A donor with 25 nuclei, in a field

An electron spin 1/2 has H = 300 Sᶻ + Σ A S·I (model values, MHz) with 1 × ²⁰⁹Bi (I = 9/2, A = 40), 6 × ²⁹Si (I = 1/2, A = 15), 6 × ²⁹Si (I = 1/2, A = 5) and 12 × ²⁹Si (I = 1/2, A = 2). Bound the lowest energy E at M = Sᶻ + Σ Iᶻ = −12, 0 and 12.

Bounds are rounded outwards (lower ones down, upper ones up), and the pieces' minima and the coefficients in Hψ/ψ are rounded down. Gains and percentages come from the printed bounds.

A star of bonds has no sign problem, so by Perron–Frobenius each group's total spin K is maximal in the lowest state, K = (9/2, 3, 3, 6). Give each a piece A S·K + βSᶻ − μm, with m = Sᶻ + Kᶻ. These sum to H − μM if Σβ = 300 + 3μ, and then E ≥ μM + the sum of their minima. Their lower Breit–Rabi levels are −A/4 − μm − ½√(A²(K+½)² + 2Aβm + β²), or AK/2 ± β/2 − μm in the stretched states m = ±(K+½). With μ = 0, β = (196, 71, 23, 10) gives E ≥ −197.841 − 61.027 − 20.027 − 11.557 = −290.452 at every M.

Barta's bound is E ≥ min Hψ/ψ for any ψ > 0, with the off-diagonal elements made negative. View a group as 2K qubits with n up, and take ψ = Π zⁿ. To the diagonal energy, flip-flops add −Σ|A|z(2K − n)/2 with the electron up, and −Σ|A|n/(2z) with it down.

M = −12. The basis state Sᶻ = −1/2, Kᶻ = (1/2, −3, −3, −6) gives E ≤ −(300 + 40×1/2 − 15×3 − 5×3 − 2×6)/2 = −124. With μ = −14.5 the minima are:
  A = 40, β = 189, at m = 0: −10 − ½√(200² + 189²) ≥ −147.588
  A = 15, β = 65.5, at m = −5/2: −3.75 − 36.25 − ½√(52.5² − 4912.5 + 65.5²) ≥ −63.098
  A = 5, β = 3.6, at m = −5/2: −1.25 − 36.25 − ½√(17.5² − 90 + 3.6²) ≥ −45.070
  A = 2, β = −1.6, at m = −13/2 (stretched): 6 + 0.8 − 94.25 ≥ −87.450
So E ≥ −147.588 − 63.098 − 45.070 − 87.450 + 174 = −169.206. With z = (1.2, 0.26, 0.074, 0.028), Hψ/ψ is at least:
  electron up, Σn = 4: −205.146 + 44n₁ + 9.45n₂ + 2.685n₃ + 1.028n₄, least at (0, 0, 0, 4): −201.034
  electron down, Σn = 5: −24 − 36.667n₁ − 36.347n₂ − 36.284n₃ − 36.715n₄, least at (0, 0, 0, 5): −207.575
So E ≥ −207.575 by Barta. Diagonalizing 91 states certifies [−165.489, −165.488], with ⟨Kᶻ⟩ ≈ (0.03, −2.70, −2.98, −5.99).

M = 0. The basis state Sᶻ = −1/2, Kᶻ = (9/2, 3, −1, −6) gives E ≤ −(300 + 40×9/2 + 15×3 − 5×1 − 2×6)/2 = −254. With μ = −3 the minima are:
  A = 40, β = 168, at m = 4: −10 + 12 − ½√(200² + 53760 + 168²) ≥ −172.632
  A = 15, β = 62, at m = 5/2: −3.75 + 7.5 − ½√(52.5² + 4650 + 62²) ≥ −49.284
  A = 5, β = 46, at m = −5/2: −1.25 − 7.5 − ½√(17.5² − 1150 + 46²) ≥ −26.585
  A = 2, β = 15, at m = −13/2 (stretched): 6 − 7.5 − 19.5 ≥ −21.000
So E ≥ −172.632 − 49.284 − 26.585 − 21.000 = −269.501. With z = (1.8, 1.8, 1.8, 1), Hψ/ψ is at least:
  electron up, Σn = 16: −420 + 56n₁ + 21n₂ + 7n₃ + 2n₄, least at (0, 0, 4, 12): −368
  electron down, Σn = 17: −24 − 31.112n₁ − 11.667n₂ − 3.889n₃ − 2n₄, least at (9, 6, 2, 0): −381.788
So E ≥ −381.788 by Barta. Diagonalizing 870 states certifies [−262.2336, −262.2335], with ⟨Kᶻ⟩ ≈ (4.47, 2.98, −0.97, −5.99).

M = 12. The basis state Sᶻ = −1/2, Kᶻ = (9/2, 3, 3, 2) gives E ≤ −(300 + 40×9/2 + 15×3 + 5×3 + 2×2)/2 = −272. With μ = −0.8 the minima are:
  A = 40, β = 180, at m = 4: −10 + 3.2 − ½√(200² + 57600 + 180²) ≥ −187.078
  A = 15, β = 66.6, at m = 5/2: −3.75 + 2 − ½√(52.5² + 4995 + 66.6²) ≥ −56.947
  A = 5, β = 22, at m = 5/2: −1.25 + 2 − ½√(17.5² + 550 + 22²) ≥ −17.555
  A = 2, β = 29, at m = 5/2: −0.5 + 2 − ½√(13² + 290 + 29²) ≥ −16.528
So E ≥ −187.078 − 56.947 − 17.555 − 16.528 − 9.6 = −287.708. With z = (4.883, 14.69, 46.07, 116.7), Hψ/ψ is at least:
  electron up, Σn = 28: −3607.44 + 117.66n₁ + 117.675n₂ + 117.675n₃ + 117.7n₄, least at (9, 6, 6, 7): −312.5
  electron down, Σn = 29: −24 − 24.096n₁ − 8.011n₂ − 2.555n₃ − 1.009n₄, least at (9, 6, 6, 8): −312.332
So E ≥ −312.5 by Barta. Diagonalizing 91 states certifies [−279.5950, −279.5949], with ⟨Kᶻ⟩ ≈ (4.48, 3.00, 2.99, 2.02).

Each bound's distance from the upper end of E's enclosure, relative to that end's gain below the basis state. The last two bounds optimize a log ψ that is quadratic in the n's:
M | gain | pieces | Barta | quadratic, lower | quadratic, upper
−12 | 41.488 | 9.0% | 101% | −165.519 (0.075%) | −165.487 (<0.01%)
0 | 8.2335 | 88% | 1452% | −267.16 (60%) | −262.2273 (0.075%)
12 | 7.5949 | 107% | 433% | −281.13 (20%) | −279.5943 (<0.01%)